Ground state of 3 logarithmic charges on the interval (−1, 2) beside 3 fixed charges

3 classical unit charges move on the interval (−1, 2), with the pair energy −ln|x − x′|. Each also has the energy U(x) = −3 ln|x + 1| − 5 ln|x| − 5 ln|x − 2|, from a charge 3 fixed at −1, a charge 5 fixed at 0 and a charge 5 fixed at 2. Find the lowest energy E₀, and how many charges lie on each side of 0.

Bounds, including the cost of any other n, are rounded outwards (lower ones down, upper ones up). Gaps come from the printed bounds.

With the order fixed, and the number n of charges left of 0, every term is convex, so the energy lies above its tangent plane and a stationary point is that sector's minimum. Following Stieltjes, let y = Π(x − x_i). The force on x_i from the other mobile charges is y″/(2y′), and must equal U′ = −3/(x + 1) − 5/x − 5/(x − 2). So (x³ − x² − 2x)y″ + (26x² − 12x − 20)y′ vanishes at all 3 zeros of y, and is a multiple of y. The leading power fixes the factor as 84x + λ, with λ still free.

Moving 84xy to the left leaves a tridiagonal eigenvalue problem for λ:
1 ↦ −84x
x ↦ −58x² − 12x − 20
x² ↦ −30x³ − 26x² − 44x
x³ ↦ −42x³ − 72x²
The leading minors of λ minus this matrix, by the three-term recursion, are
λ
λ² + 12λ − 1680
λ³ + 38λ² − 3920λ − 43680
λ⁴ + 80λ³ − 4484λ² − 234240λ + 1794240

The last has 4 real roots. Each gives a y with a different n, as isolating its zeros in interval arithmetic shows, so every sector is covered. Σx and E use the unrounded zeros.
λ | Σx | zeros | n | E, at least
−99.591 | −1.92 | −0.819, −0.651, −0.45 | 3 | 7.0646
−45.225 | −0.107 | −0.776, −0.56, 1.228 | 2 | −0.5669
6.875 | 1.629 | −0.702, 0.964, 1.367 | 1 | −3.777547
57.94 | 3.331 | 0.761, 1.119, 1.452 | 0 | −2.6367
Each sector attains its E, so −3.777547 ≤ E₀ ≤ −3.777546, with n = 1. Any other n costs at least 1.1 more. For n = 1, y ≈ x³ − 1.629x² − 0.3179x + 0.9248.

Cluster bounds, for comparison. Averaging over all subsets of m charges, E is 6/(m(m − 1)) times the mean energy of a subset in the weaker field tU, with t = (m − 1)/2. The same equation gives a subset's minimum. The last column is the gap per pair, relative to the unit coupling.
m | t | best positions | minimum | factor | lower bound | gap
2 | 1/2 | −0.701, 1.226 | −1.51018 | 3 | −4.531 | 25%